The best order of 7 unequal ions in a linear harmonic trap

7 classical particles move on the x axis: 2 of kind A (charge q = 1, trap energy 0.5x²), 4 of kind B (charge q = 3, trap energy 1.5x²) and 1 of kind C (charge q = 4, trap energy 2x²). A pair at distance r adds qq′/r. Find the order in the ground state, and enclose its energy E₀.

Bounds, including the cost of other orders, are rounded outwards (lower ones down, upper ones up), and the closest rival's energy down and its slack up. Percentages come from the printed bounds.

Clusters first. Write each trap energy as kx²/2. The k total 18, so Lagrange's identity bounds the trap energy below by Σ_pairs kk′r²/36, and each pair can be minimized alone.
pair | number | energy | best r | minimum
AA | 1 | (1/36)r² + 1/r | 2.621 | 0.5724
AB | 8 | (1/12)r² + 3/r | 2.621 | 1.7171
AC | 2 | (1/9)r² + 4/r | 2.621 | 2.2894
BB | 6 | (1/4)r² + 9/r | 2.621 | 5.1512
BC | 4 | (1/3)r² + 12/r | 2.621 | 6.8683
So E₀ ≥ 77.26. The sum of a triple's three such pair energies has the minimum (certified as below) ABA 4.295 (×4), ACA 5.458 (×1), ABB 9.299 (×12), ACB 11.658 (×8), BBB 17.242 (×4), BCB 20.906 (×6). Each pair lies in 5 triples, and dividing the total by 5 gives E₀ ≥ 84.37. The 35 clusters of 4, divided by 10, give 90.14. The 21 clusters of 5, divided by 10, give 94.82.

In a fixed order each pair energy is convex in x′ − x, so it lies above its tangent at trial positions, a constant force qq′/r². The particles then decouple. With G the net force on one from the others, minimizing kx²/2 − Gx gives E ≥ E_trial − Σ (kx − G)²/(2k) for that whole order. Take ABBCBBA at −3.52, −2.4, −1.21, 0, 1.21, 2.4, 3.52. For each later particle, a row gives the distance, the pair energy and the force on that particle.
A₁ | 1.12, 2.67857, 2.392 | 2.31, 1.2987, 0.562 | 3.52, 1.13636, 0.323 | 4.73, 0.63425, 0.134 | 5.92, 0.50676, 0.086 | 7.04, 0.14205, 0.02
B₂ | 1.19, 7.56303, 6.355 | 2.4, 5, 2.083 | 3.61, 2.49307, 0.691 | 4.8, 1.875, 0.391 | 5.92, 0.50676, 0.086
B₃ | 1.21, 9.91736, 8.196 | 2.42, 3.71901, 1.537 | 3.61, 2.49307, 0.691 | 4.73, 0.63425, 0.134
C₄ | 1.21, 9.91736, 8.196 | 2.4, 5, 2.083 | 3.52, 1.13636, 0.323
B₅ | 1.19, 7.56303, 6.355 | 2.31, 1.2987, 0.562
B₆ | 1.12, 2.67857, 2.392
particle | G | kx | slack
A₁ | −3.517 | −3.52 | 4.5×10⁻⁶
B₂ | −7.214 | −7.2 | 3.3×10⁻⁵
B₃ | −3.641 | −3.63 | 2.0×10⁻⁵
C₄ | 0 | 0 | 0
B₅ | 3.641 | 3.63 | 2.0×10⁻⁵
B₆ | 7.214 | 7.2 | 3.3×10⁻⁵
A₇ | 3.517 | 3.52 | 4.5×10⁻⁶
The rows' pair energies sum to 6.39669 + 17.43786 + 16.76369 + 16.05372 + 8.86173 + 2.67857, and the trap adds 34.06270. The minimum for ABBCBBA is therefore in [102.2548, 102.2550].

trial for ABBCBBA | lower | upper | gap/E₀
equal spacing 1.2 from −3.6, matched to the equilibrium | 102.03 | 102.30 | 0.26%
equilibrium rounded to 0.1 | 102.205 | 102.261 | 0.055%
equilibrium rounded to 0.01 | 102.25483 | 102.25495 | 0.00012%
equilibrium rounded to 0.001 | 102.254889 | 102.254933 | 4.3×10⁻⁵%
Measured from the final upper bound, the cluster bounds leave 24%, 17%, 12% and 7.3%.

The closest rival, ABBBCBA, taken at −3.53, −2.41, −1.23, −0.14, 1.06, 2.38, 3.5, has the unbalanced forces 0.014, −0.063, 0.033, 0.026, 0.009, −0.059, 0.03, so it can't go below its energy less its slack, 102.364 − 0.003 = 102.361. Certifying all 54 orders (up to reflection) at their equilibria, in interval arithmetic, took 0.09 s. The table has the lowest 14 and the highest two.
rank | order | spacings | E, at least
1 | ABBCBBA | 1.12, 1.19, 1.21, 1.21, 1.19, 1.12 | 102.254928
2 | ABBBCBA | 1.12, 1.18, 1.09, 1.20, 1.32, 1.13 | 102.364
3 | AABBCBB | 0.75, 0.94, 1.13, 1.20, 1.24, 1.28 | 102.664
4 | AABCBBB | 0.75, 0.95, 1.26, 1.19, 1.11, 1.27 | 102.689
5 | ABBBBCA | 1.12, 1.18, 1.08, 1.08, 1.27, 1.26 | 102.728
6 | AABBBCB | 0.75, 0.94, 1.13, 1.08, 1.21, 1.41 | 102.864
7 | ABBCBAB | 1.12, 1.19, 1.21, 1.20, 0.84, 0.91 | 102.916
8 | AACBBBB | 0.76, 1.07, 1.23, 1.07, 1.11, 1.26 | 102.920
9 | ABBBCAB | 1.12, 1.18, 1.09, 1.19, 0.96, 0.92 | 102.984
10 | ABCBBAB | 1.12, 1.32, 1.20, 1.08, 0.84, 0.91 | 103.033
11 | ABACBBB | 1.11, 0.86, 0.91, 1.19, 1.11, 1.27 | 103.036
12 | ABABCBB | 1.10, 0.85, 0.81, 1.18, 1.23, 1.27 | 103.055
13 | ABBCABB | 1.12, 1.19, 1.20, 0.88, 0.80, 1.26 | 103.117
14 | ABBACBB | 1.11, 1.17, 0.78, 0.87, 1.23, 1.27 | 103.171
53 | BBAABBC | 1.24, 0.76, 0.49, 0.73, 1.07, 1.33 | 105.03
54 | BBBAABC | 1.25, 1.08, 0.73, 0.49, 0.75, 1.31 | 105.07
The first equilibrium's energy is at most 102.254929. So 102.254928 ≤ E₀ ≤ 102.254929, and the ground state is ABBCBBA. Any inequivalent order costs at least 0.10 more, about 0.098% of E₀.